Barta bounds for the 3pσ level of MgH¹²⁺ at R = 0.4

An electron in ℝ³ has H = −½Δ − 12/r_A − 1/r_B in atomic units, with A and B fixed 0.4 apart. With ξ = (r_A+r_B)/0.4 and η = (r_B−r_A)/0.4, 3pσ is f(ξ)g(η), where f has one node and g has one node. We enclose its energy E without any integral.

Bounds are rounded outwards (lower ones down, upper ones up). Gaps come from the printed bounds.

For E = −(25/2)p², 2r_Ar_B(H−E) acts on fg as the sum of
X = −(ξ²−1)∂² − 2ξ∂ + p²(ξ²−1) − 5.2ξ and Y = −(1−η²)∂² + 2η∂ + p²(1−η²) − 4.4η.
X's second eigenvalue α and Y's second β grow with p and cancel at 3pσ, so α + β ≥ 0 at some p proves E ≥ −(25/2)p². Barta's inequality, applied between the nodes, keeps them within the ranges of Xf/f and Yg/g for trial functions with the right numbers of nodes. These ratios have poles unless Xf and Yg vanish at the nodes.

From below, take p = 0.872, t = (ξ−1)/(ξ+1) in [0,1), and f = (ξ+1)^(1.982) e^(−0.872ξ)h(t). Then Xf/f has the term (1.744×2.982 − 5.2)ξ ≥ 0.000608, and the rest is −5.4386 − 3.9283t − [t(1−t)²h″ + (1 − 1.524t − 2.964t²)h′]/h. Put h = (t−0.3919)exp(∫v dt) with v ≈ 0.1811, which makes Xf vanish at 0.3919. That makes the rest
−3.0680 − 0.1388t + 0.2401t² − 0.0328t³,
whose turning and end values are −3.0680 at t = 0, −3.0889 at 0.31 and −2.9994 at 1. Adding the ξ term's 0.000608, α ≥ −3.089.
Put g = (η−0.633)exp(∫v dη) with v = ℓ + (η−0.633)(−0.078), where ℓ ≈ 1.0562 has the least degree that makes Yg vanish at 0.633. Then Yg/g = 0.7604 − 4.4η − 0.7604η² − (1−η²)(1.1443 − 0.1725η + 0.0061η²) + 2η(1.1056 − 0.078η) − (−3.4932 − 2.1124η + 0.156η²), the last bracket coming from differentiating the factor (η−0.633). That is
3.1092 + 0.0961η + 0.0659η² − 0.1725η³ + 0.0061η⁴,
whose turning and end values are 3.2576 at η = −1, 3.0909 at −0.32, 3.1542 at 0.59 and 3.1048 at 1. So β ≥ 3.090, α + β ≥ 0.001, and E ≥ −(25/2)(0.872)² ≥ −9.505. Here and below, coefficients are shown rounded, but each step and value uses the exact ones.

From above, take p = 0.855, and f = (ξ+1)^(2.04) e^(−0.855ξ)h(t). Then Xf/f has the term (1.71×3.04 − 5.2)ξ ≤ −0.0016, and the rest is −5.528 − 4.162t − [t(1−t)²h″ + (1 − 1.34t − 3.08t²)h′]/h. Put h = (t−0.407)exp(∫v dt) with v ≈ 0.194, which makes Xf vanish at 0.407. That makes the rest
−3.266 − 0.240t + 0.285t² − 0.038t³,
whose turning and end values are −3.266 at t = 0, −3.320 at 0.46 and −3.259 at 1. Adding the ξ term's −0.0016, α ≤ −3.26.
Put g = (η−0.63)exp(∫v dη) with v = ℓ + (η−0.63)(−0.11), where ℓ ≈ 1.045 has the least degree that makes Yg vanish at 0.63. Then Yg/g = 0.731 − 4.4η − 0.731η² − (1−η²)(1.131 − 0.245η + 0.012η²) + 2η(1.114 − 0.11η) − (−3.536 − 2.089η + 0.22η²)
= 3.136 + 0.162η − 0.052η² − 0.245η³ + 0.012η⁴,
whose turning and end values are 3.179 at η = −1, 3.073 at −0.54, 3.178 at 0.41 and 3.013 at 1. So β ≤ 3.18, α + β ≤ −0.08, and E ≤ −(25/2)(0.855)² ≤ −9.13.

At p = 0.872, α's floor −3.089 becomes −3.56 with the node 0.3919 at 0.3819 and −3.27 with the node 0.3919 at 0.4019. At p = 0.872, β's floor 3.090 becomes 2.09 with the node 0.633 at 0.583, 2.61 with the node 0.633 at 0.683 and 2.96 without the coefficient −0.078. Without (ξ+1)^(1.982), Xf/f would fall like −3.456ξ and give no bound.

Tuning p, the nodes and the polynomials in the two exponents, of the listed degrees in t and η, gives these bounds on E. It starts from a fit to the finite-difference results below. The slack is how far the floors lie under α and β at the true p.
degrees | lower | upper | gap/(−E) | slack under α, β | time
1, 1 | −9.68 | −8.89 | 8.4% | 0.01, 0.2 | 80 ms
1, 2 | −9.50 | −9.27 | 2.4% | 0.01, 0.03 | 0.1 s
2, 3 | −9.446 | −9.414 | 0.34% | 0.001, 0.008 | 80 ms
2, 4 | −9.4353 | −9.4267 | 0.091% | 0.001, 0.002 | 70 ms
3, 5 | −9.4316 | −9.4302 | 0.015% | 1×10⁻⁵, 0.0003 | 90 ms
4, 7 | −9.431097 | −9.431053 | 0.00047% | 1×10⁻⁶, 1×10⁻⁵ | 0.1 s
5, 9 | −9.4310795 | −9.4310779 | 1.7×10⁻⁵% | <10⁻⁶, <10⁻⁶ | 0.1 s

Finite differences, uncertified, give E ≈ −9.43108 and α = −β ≈ −3.119, with f vanishing at t ≈ 0.395 and g vanishing at η ≈ 0.633.